Onsager's bound for Fr³⁺

In atomic units and in the continuum, 84 electrons around a fixed charge 87 have H = Σ (pᵢ²/2 − 87/rᵢ) + Σ 1/rᵢⱼ, with 3486 pairs. Bound the lowest energy E.

Final and intermediate bounds are rounded outwards (lower ones down, upper ones up), with their coefficients rounded in the safe direction. Gaps and percentages come from the printed numbers.

1. Bare shells. The repulsion is positive and can be dropped. The levels −7569/(2n²), with 2n² places each, fill as 2, 8, 18, 32, 24, so E ≥ −(7569/2)·(2 + 8/4 + 18/9 + 32/16 + 24/25) ≥ −33910.

2. Screened shells. Let v = δ/(e^(δr) − 1). Lowering the centrifugal 1/r² to v² + δv makes −87v solvable (Eckart), with levels −(87/n − nδ/2)²/2 for all ℓ < n. Once n²δ ≥ 174 a level counts as 0, which is higher. Their filled sum is at least
S = −(87 − δ/2)² − 4(87/2 − δ)² − 9(29 − 3δ/2)² − 16(87/4 − 2δ)² = −30276 + 2610δ − 177δ²/2, if δ ≥ 6.96, which unbinds n = 5 and leaves 24 of the 84 at zero energy.
A cloud with potential Q(1/r − v) turns p²/2 − 87/r into Q/87 of the screened operator plus 1 − Q/87 of the bare one, and each is filled separately.

3. Onsager's inequality. The kernel (1 − e^(−μr))/r < 1/r is positive definite, and completing its square about a potential u(r)/r with u(0) = 0 gives Σ 1/rᵢⱼ ≥ Σ u(rᵢ)/rᵢ − ½∫(u′² + u″²/μ²)dr − 42μ. For u = Q(1 − rv) the integral term is Q²(δ + δ³/(5μ²))(15 − π²)/36, and (15 − π²)/36 < 1/7. The best μ/δ is near (Q²/735)^(1/3). Here and below, the rows show the best Q from a scan of integers, and a few others.
Q = 42, μ = 1.3δ: E ≥ (14/29)S − (15/29)·33910 − (1764/7 + 1764/(35·1.3²) + 84·1.3/2)δ ≥ −32160 + 923.5δ − 42.73δ², at least −27180 for δ = 11.
Q = 63, μ = 1.8δ: E ≥ (21/29)S − (8/29)·33910 − (3969/7 + 3969/(35·1.8²) + 84·1.8/2)δ ≥ −31280 + 1212δ − 64.09δ², at least −25560 for δ = 9.5.
Q = 84, μ = 2.1δ: E ≥ (28/29)S − (1/29)·33910 − (7056/7 + 7056/(35·2.1²) + 84·2.1/2)δ ≥ −30410 + 1378δ − 85.45δ², at least −24860 for δ = 8.1.
Q = 87, μ = 2.2δ: E ≥ S − (7569/7 + 7569/(35·2.2²) + 84·2.2/2)δ ≥ −30280 + 1391δ − 88.5δ², at least −24820 for δ = 7.9.

4. A trial state. For this bound, take the filling 1s² 2p⁶ 2s² 3d¹⁰ 3s² 3p⁶ 4f¹⁴ 4s² 4p⁶ 4d¹⁰ 5g¹⁸ 5s² 5p⁴, which needn't be the atom's own. Average over determinants and drop exchange. By Newton's theorem each pair repels by at most ⟨1/r⟩ of its later member, so each subshell sees a point charge Z* and can be hydrogenic. Within a nodeless one there is a further factor 1 − C(4n, 2n)/16ⁿ, at most 5/8 for 1s, 0.73 for 2p, 0.78 for 3d, 0.81 for 4f and 0.83 for 5g. Some combination of hydrogenic 2p, 3p, 4p and 5p is orthogonal to the 2p, 3p and 4p already chosen, and serves as 5p with energy at most −Z*²/50; likewise for 2s, 3s, 3p, 4s, 4p, 4d and 5s.
1s²: Z* = 87 − 5/16 = 86.6875, energy −2·86.6875²/2 ≤ −7514
2p⁶: Z* = 87 − 2 − 2.5·0.73 = 83.175, energy −6·83.175²/8 ≤ −5188
2s²: Z* = 87 − 8 − 0.5 = 78.5, energy −2·78.5²/8 ≤ −1540
3d¹⁰: Z* = 87 − 10 − 4.5·0.78 = 73.49, energy −10·73.49²/18 ≤ −3000
3s²: Z* = 87 − 20 − 0.5 = 66.5, energy −2·66.5²/18 ≤ −491
3p⁶: Z* = 87 − 22 − 2.5 = 62.5, energy −6·62.5²/18 ≤ −1302
4f¹⁴: Z* = 87 − 28 − 6.5·0.81 = 53.735, energy −14·53.735²/32 ≤ −1263
4s²: Z* = 87 − 42 − 0.5 = 44.5, energy −2·44.5²/32 ≤ −123
4p⁶: Z* = 87 − 44 − 2.5 = 40.5, energy −6·40.5²/32 ≤ −307
4d¹⁰: Z* = 87 − 50 − 4.5 = 32.5, energy −10·32.5²/32 ≤ −330
5g¹⁸: Z* = 87 − 60 − 8.5·0.83 = 19.945, energy −18·19.945²/50 ≤ −143
5s²: Z* = 87 − 78 − 0.5 = 8.5, energy −2·8.5²/50 ≤ −2.8
5p⁴: Z* = 87 − 80 − 1.5 = 5.5, energy −4·5.5²/50 ≤ −2.4
The sum is −21206.2, and rounding up, E ≤ −21200.

Result: −24820 ≤ E ≤ −21200. Relative to the trial state's total binding, 21200, the gaps are 60.0% (no repulsion) and 17.1% (Onsager). Screening with Q = 87 closes 71.5% of the first gap.

Uncertified slack: at Q = 87 and δ = 7.9 the true one-particle levels are 1s² −3449, 2s² −634, 2p⁶ −629, 3s² −147, 3p⁶ −142, 3d¹⁰ −132, 4s² −18, 4p⁶ −14, 4d¹⁰ −6.6, with 38 left near zero. They sum to about −14592, against S ≈ −15180, so step 2 loses 588. A numerical mean field with exchange gives −22474, which is 1274 below the trial bound. That leaves 1758 of the gap 3620 to Onsager's step and that estimate's own error.

Second case. Onsager's bound for Rg²⁷⁺. 84 electrons around a fixed charge 111 have H = Σ (pᵢ²/2 − 111/rᵢ) + Σ 1/rᵢⱼ, with 3486 pairs.

1. Bare shells. The levels −12321/(2n²), with 2n² places each, fill as 2, 8, 18, 32, 24, so E ≥ −(12321/2)·(2 + 8/4 + 18/9 + 32/16 + 24/25) ≥ −55200.

2. Screened shells. Their filled sum is at least
S = −(111 − δ/2)² − 4(111/2 − δ)² − 9(37 − 3δ/2)² − 16(111/4 − 2δ)² = −49284 + 3330δ − 177δ²/2, if δ ≥ 8.88, which unbinds n = 5 and leaves 24 of the 84 at zero energy.

3. Onsager's inequality. The kernel (1 − e^(−μr))/r < 1/r is positive definite, and completing its square about a potential u(r)/r with u(0) = 0 gives Σ 1/rᵢⱼ ≥ Σ u(rᵢ)/rᵢ − ½∫(u′² + u″²/μ²)dr − 42μ. The best μ/δ is near (Q²/735)^(1/3).
Q = 42, μ = 1.3δ: E ≥ (14/37)S − (23/37)·55200 − (1764/7 + 1764/(35·1.3²) + 84·1.3/2)δ ≥ −52970 + 923.5δ − 33.49δ², at least −46610 for δ = 14.
Q = 63, μ = 1.8δ: E ≥ (21/37)S − (16/37)·55200 − (3969/7 + 3969/(35·1.8²) + 84·1.8/2)δ ≥ −51850 + 1212δ − 50.23δ², at least −44540 for δ = 12.
Q = 84, μ = 2.1δ: E ≥ (28/37)S − (9/37)·55200 − (7056/7 + 7056/(35·2.1²) + 84·2.1/2)δ ≥ −50730 + 1378δ − 66.98δ², at least −43650 for δ = 10.
Q = 95, μ = 2.3δ: E ≥ (95/111)S − (16/111)·55200 − (9025/7 + 9025/(35·2.3²) + 84·2.3/2)δ ≥ −50140 + 1415δ − 75.75δ², at least −43540 for δ = 9.3.

4. A trial state.
1s²: Z* = 111 − 5/16 = 110.6875, energy −2·110.6875²/2 ≤ −12251
2p⁶: Z* = 111 − 2 − 2.5·0.73 = 107.175, energy −6·107.175²/8 ≤ −8614
2s²: Z* = 111 − 8 − 0.5 = 102.5, energy −2·102.5²/8 ≤ −2626
3d¹⁰: Z* = 111 − 10 − 4.5·0.78 = 97.49, energy −10·97.49²/18 ≤ −5280
3s²: Z* = 111 − 20 − 0.5 = 90.5, energy −2·90.5²/18 ≤ −910
3p⁶: Z* = 111 − 22 − 2.5 = 86.5, energy −6·86.5²/18 ≤ −2494
4f¹⁴: Z* = 111 − 28 − 6.5·0.81 = 77.735, energy −14·77.735²/32 ≤ −2643
4s²: Z* = 111 − 42 − 0.5 = 68.5, energy −2·68.5²/32 ≤ −293
4p⁶: Z* = 111 − 44 − 2.5 = 64.5, energy −6·64.5²/32 ≤ −780
4d¹⁰: Z* = 111 − 50 − 4.5 = 56.5, energy −10·56.5²/32 ≤ −997
5g¹⁸: Z* = 111 − 60 − 8.5·0.83 = 43.945, energy −18·43.945²/50 ≤ −695
5s²: Z* = 111 − 78 − 0.5 = 32.5, energy −2·32.5²/50 ≤ −42
5p⁴: Z* = 111 − 80 − 1.5 = 29.5, energy −4·29.5²/50 ≤ −69
The sum is −37694, and rounding up, E ≤ −37690.

Result: −43540 ≤ E ≤ −37690. Relative to the trial state's total binding, 37690, the gaps are 46.5% (no repulsion) and 15.5% (Onsager). Screening with Q = 95 closes 66.6% of the first gap.

Uncertified slack: at Q = 95 and δ = 9.3 the true one-particle levels are 1s² −5728, 2s² −1135, 2p⁶ −1129, 3s² −326, 3p⁶ −320, 3d¹⁰ −308, 4s² −89, 4p⁶ −84, 4d¹⁰ −74, 4f¹⁴ −58, 5s² −24, 5p⁶ −21, 5d¹⁰ −16, 6s² −11, 6p⁴ −9.9. They sum to about −28782, against (95/111)S − (16/111)·55200 ≈ −30183, so step 2 loses 1401. A numerical mean field with exchange gives −39795, which is 2105 below the trial bound. That leaves 2344 of the gap 5850 to Onsager's step and that estimate's own error.